Local energies of the spin-(½, 1) Heisenberg chain with rhombic anisotropy

Each cell n ∈ ℤ has spins aₙ and bₙ of lengths ½ and 1 (ħ = 1), and

H = Σₙ [aₙ·bₙ + bₙ·aₙ₊₁ − [(bˣₙ)² − (bʸₙ)²]].

Bound the ground-state energy per cell, e, by Barta's inequality with Jastrow functions.

Bounds are rounded outwards (lower ones down, upper ones and ⟨H⟩ up), but a fraction's decimal after ≈ is rounded to the nearest. Gaps come from the printed bounds.

Turning every aₙ by π about z leaves no positive off-diagonal element. The ground state is then nonnegative, so for any ψ > 0, e is an average of the local energy Hψ/ψ per cell over configurations, and at least its minimum. For spins of length s and z component m, put ψ = φ Π √binomial(2s, s + m). A step from m to m ± 1 then contributes s ∓ m in place of a square root. A pattern lists the sites in the order a₁, b₁, a₂, … and repeats. In patterns, +, 0 and − are m = 1, 0 and −1.

For φ = 1 the local energy is 0 on ↑+, −1 on ↑0, −4 on ↑−, −0.5 on ↑+↑0, −2 on ↑+↑− and −2.5 on ↑0↑−, and a search of all patterns finds nothing lower than −4.

For φ = Πₙ u^((bᶻₙ)²), lowering aᶻₙ and raising bᶻₙ multiplies φ by u^(2bᶻₙ + 1); lowering bᶻₙ and raising aᶻₙ₊₁, by u^(−2bᶻₙ + 1); lowering bᶻₙ twice, by 1 (with the values before the move).

pattern | local energy | at u = 5/2
↑+ | 0 | 0.0000
↑0 | −u | −2.5000
↑− | −2 − 2u⁻¹ | −2.8000
↑+↑0 | −0.5u | −1.2500
↑0↑− | −1 − u⁻¹ − 0.5u | −2.6500

Each piece of the local energy depends on at most two consecutive spins, so a configuration is a path through overlapping words, and the lowest is a cycle. The table shows a few, including the lowest from a search of them all, the pattern ↑−, so e ≥ −2.8.

For φ = Πₙ u^(2 (aᶻₙbᶻₙ + bᶻₙaᶻₙ₊₁)) v^((bᶻₙ)²), lowering aᶻₙ and raising bᶻₙ multiplies φ by u^(−2bᶻₙ₋₁ − 2bᶻₙ + 2aᶻₙ₊₁ − 1) v^(2bᶻₙ + 1); lowering bᶻₙ and raising aᶻₙ₊₁, by u^(−2aᶻₙ + 2bᶻₙ + 2bᶻₙ₊₁ − 1) v^(−2bᶻₙ + 1); lowering bᶻₙ twice, by u^(−4aᶻₙ − 4aᶻₙ₊₁).

pattern | local energy | at u = 5/6, v = 10/7
↑+ | 1 − u⁻⁴ | −1.0736
↑0 | −v | −1.4286
↑− | −1 − 2u⁴v⁻¹ − u⁴ | −2.1574
↑+↑0 | 0.5 − 0.5(u⁻⁴ + u⁻²v) | −1.5654
↑0↓0 | −u⁻²v | −2.0571
↑+↑0↓−↓0 | 0.5 − 0.5(u⁻⁴ + u⁻⁴v) | −2.0179

With words of four spins, the search finds no cycle below the pattern ↑−, so e ≥ −233/108 ≈ −2.1574.

A matrix-product state of bond dimension 32 gives e ≤ −1.901. Each row below optimizes one factor for every product of z components of its type and of even degree. Distances count places in the order above. The factors printed above were simplified, so a row of the same type can do better. A gap is the distance to −1.901 as a fraction of |e| ≈ 1.901.

products | factors | e ≥ | gap | some lowest patterns | ⟨H⟩ in ψ | time
one site | 1 | −2.733 | 44% | ↓+, ↓0 | −1.527 | 0.02 s
pairs, distance ≤ 1 | 3 | −2.115 | 11% | ↓+, ↑+↑0↓−↓0 | −1.863 | 0.02 s
pairs, distance ≤ 2 | 5 | −2.089 | 9.9% | ↑−, ↓+, ↑0↓0 | −1.862 | 0.03 s
pairs, distance ≤ 3 | 7 | −2.046 | 7.6% | ↑−, ↓+, ↑0↓0 | −1.865 | 0.04 s
pairs, distance ≤ 4 | 9 | −2.044 | 7.5% | ↑−, ↓+, ↑0↓0 | −1.863 | 0.2 s
degree ≤ 4, distance ≤ 2 | 9 | −2.00001 | 5.2% | ↑+, ↑−, ↓+ | −1.891 | 0.07 s
degree ≤ 4, distance ≤ 3 | 19 | −1.977 | 4.0% | ↑+, ↑−, ↓+ | −1.8920 | 0.2 s

So local energies and that state give −1.977 ≤ e ≤ −1.901. The lower bound comes from the optimized factors of the row “degree ≤ 4, distance ≤ 3”, by a separate certificate that is not printed. For comparison, locally translation-invariant density matrices on six spins give e ≥ −1.926 (0.5 s), a gap of 0.025, which is 3.0 times narrower than the 0.076 of local energies. Altogether, with those density matrices, −1.926 ≤ e ≤ −1.901.